Twelve strictly correlated electrons in a power-law cloud

In continuous three-dimensional space, twelve electrons have a density ρ ∝ (1 + r²/4)⁻⁵. Pairs at distance d repel with w = 1/d. V is the least mean repulsion of any plan, a joint distribution of the 12 positions with density ρ.

Bounds on V are rounded outwards (lower ones down, upper ones up), and percentages come from the printed numbers unless stated otherwise. Each ⟨1/r⟩_k is rounded up.

A simple plan puts electron k in the k-th concentric shell of unit charge, in a random direction. By Newton's theorem it sees the inner ones as central charges, so V ≤ Σ(k − 1)⟨1/r⟩_k ≤ 1·1.62 + 2·1.30 + 3·1.11 + 4·0.973 + 5·0.866 + 6·0.776 + 7·0.696 + 8·0.620 + 9·0.545 + 10·0.463 + 11·0.339 ≤ 43.6.

Upper bounds. The mean number N(r) within r is 1, 2, … at r = 0.532, 0.702, 0.840, 0.967, 1.09, 1.22, 1.36, 1.52, 1.72, 1.98, 2.41. Cut ρ into 2400 thin shells of equal weight, deal them into 200 equally likely configurations, optimize each one's angles and rotate it at random. Placing electrons at N(r) = t, 1 + t, 2 + t, … for 0 < t < 1 gives V ≤ 37.360, the zigzag t, 2 − t, 2 + t, 4 − t, 4 + t, … gives 37.279, and annealing the deal gives 37.265 (10 s).

Lower bounds. Suppose w ≥ g = u(r) + u(r′) + Σ_{l≤L} K_l(r, r′) P_l(cos θ) at all radii and mutual angles θ, where each kernel K_l is positive semidefinite. Summed over all pairs and self-pairs, its term is a sum of squared multipole moments, which average at least those of ρ (zero for l > 0). So V ≥ 11∫ρu + ½∬ρρK₀ − ½Σ∫ρK_l(r, r). A semidefinite program finds g in 20 radial splines, and interval arithmetic checks it everywhere, lowering it slightly where needed. Gaps to the best plan are relative to its repulsion:
L | unknowns | V ≥ | gap | time | g at r = r′ = 1.2
0 | 210 | 27.799 | 25% | 6 s | 0.417
1 | 420 | 35.574 | 4.5% | 11 s | 0.586 + 0.245 cos θ
2 | 630 | 36.858 | 1.1% | 12 s | 0.639 + 0.326 cos θ + 0.104 P₂
3 | 840 | 37.218 | 0.13% | 15 s | 0.671 + 0.384 cos θ + 0.170 P₂ + 0.051 P₃
4 | 1050 | no gain | 0.13% | 18 s | 0.671 + 0.384 cos θ + 0.170 P₂ + 0.051 P₃
Terms of g under 0.0005 in size are left out.

So 37.218 ≤ V ≤ 37.265. What follows is uncertified. In the best plan, multipole fluctuations account for 2% of the unrounded gap (l = 0), 6% (l = 1), 8% (l = 2) and 4% (l = 3). The rest is any other l, w − g on the plan's pairs, and discretization.

The bound's derivative approximates the Kantorovich potential v = δV/δρ; a trap −v would balance the repulsion. The last three columns are averages over the best plan, for an electron at r and for the count within r:
r | N(r) | ρ | v − v(3.4) | r² × outward force | distance to nearest neighbour | count's variance
0.3 | 0.21 | 1.7 | 6.38 | 0.16 | 0.94 | 0.16
0.44 | 0.60 | 1.5 | 6.09 | 0.46 | 0.92 | 0.24
0.67 | 1.79 | 1.1 | 5.46 | 1.35 | 0.98 | 0.47
0.84 | 3.00 | 0.86 | 4.93 | 2.26 | 0.99 | 0.55
0.99 | 4.18 | 0.65 | 4.44 | 3.13 | 1.0 | 0.87
1.1 | 5.06 | 0.52 | 4.10 | 3.78 | 1.1 | 0.57
1.3 | 6.57 | 0.33 | 3.49 | 4.89 | 1.2 | 0.61
1.5 | 7.87 | 0.21 | 2.94 | 5.86 | 1.3 | 0.74
1.7 | 8.93 | 0.13 | 2.45 | 6.71 | 1.4 | 0.53
2 | 10.07 | 0.061 | 1.81 | 7.73 | 1.6 | 0.45
2.7 | 11.37 | 0.011 | 0.724 | 9.19 | 2.1 | 0.27
3.4 | 11.78 | 0.0022 | 0 | 9.90 | 2.7 | 0.17

How closely the rounded series for g follow w at r = r′ = 1.2 (rounded and not yet lowered, they can slightly exceed it):
θ | w | L = 1 | L = 2 | L = 4
15° | 3.192 | 0.823 | 1.047 | 1.236
30° | 1.610 | 0.798 | 0.986 | 1.126
45° | 1.089 | 0.759 | 0.896 | 0.976
60° | 0.833 | 0.709 | 0.789 | 0.819
75° | 0.684 | 0.649 | 0.682 | 0.685
90° | 0.589 | 0.586 | 0.587 | 0.586
105° | 0.525 | 0.523 | 0.513 | 0.521
120° | 0.481 | 0.464 | 0.463 | 0.480
150° | 0.431 | 0.374 | 0.422 | 0.428
180° | 0.417 | 0.341 | 0.417 | 0.406

Each program's dual is a relaxed pair distribution. In any plan 12 + 2⟨Σ_{i<j} P_l(cos θ)⟩ is a mean square, but these distributions need to keep it nonnegative only for l ≤ L:
l | L = 1 | L = 2 | L = 4 | plan
1 | 0.3 | 0.1 | 0.1 | 0.1
2 | −49 | 1.8 | 1.1 | 1.4
3 | 27 | −40 | 3 | 3
4 | 53 | 60 | 1.8 | 3
5 | −6 | −0.7 | 32 | 30
6 | −16 | 36 | 14 | 12

Some of the plan's configurations, as radii and angles from the outermost, with their repulsion before rounding:
3.0 at 0°, 2.5 at 149°, 1.7 at 107°, 1.5 at 85°, 1.4 at 76°, 1.2 at 64°, 1.1 at 140°, 1.1 at 55°, 1.0 at 130°, 0.80 at 29°, 0.73 at 117°, 0.24 at 97°: repulsion 37.2
2.9 at 0°, 2.4 at 136°, 1.8 at 114°, 1.5 at 83°, 1.3 at 71°, 1.3 at 69°, 1.2 at 144°, 1.1 at 57°, 1.0 at 127°, 0.73 at 22°, 0.65 at 113°, 0.34 at 106°: repulsion 37.3
3.0 at 0°, 2.2 at 131°, 1.9 at 119°, 1.5 at 82°, 1.4 at 75°, 1.2 at 65°, 1.2 at 146°, 1.1 at 58°, 0.97 at 125°, 0.75 at 19°, 0.56 at 110°, 0.41 at 104°: repulsion 37.3
3.8 at 0°, 1.9 at 131°, 1.9 at 130°, 1.4 at 75°, 1.4 at 74°, 1.3 at 66°, 1.3 at 66°, 1.0 at 139°, 0.95 at 129°, 0.84 at 7°, 0.47 at 97°, 0.45 at 97°: repulsion 37.0
2.4 at 0°, 2.3 at 177°, 1.8 at 84°, 1.8 at 96°, 1.4 at 70°, 1.3 at 110°, 1.1 at 57°, 1.1 at 122°, 0.85 at 134°, 0.84 at 45°, 0.51 at 52°, 0.48 at 129°: repulsion 37.6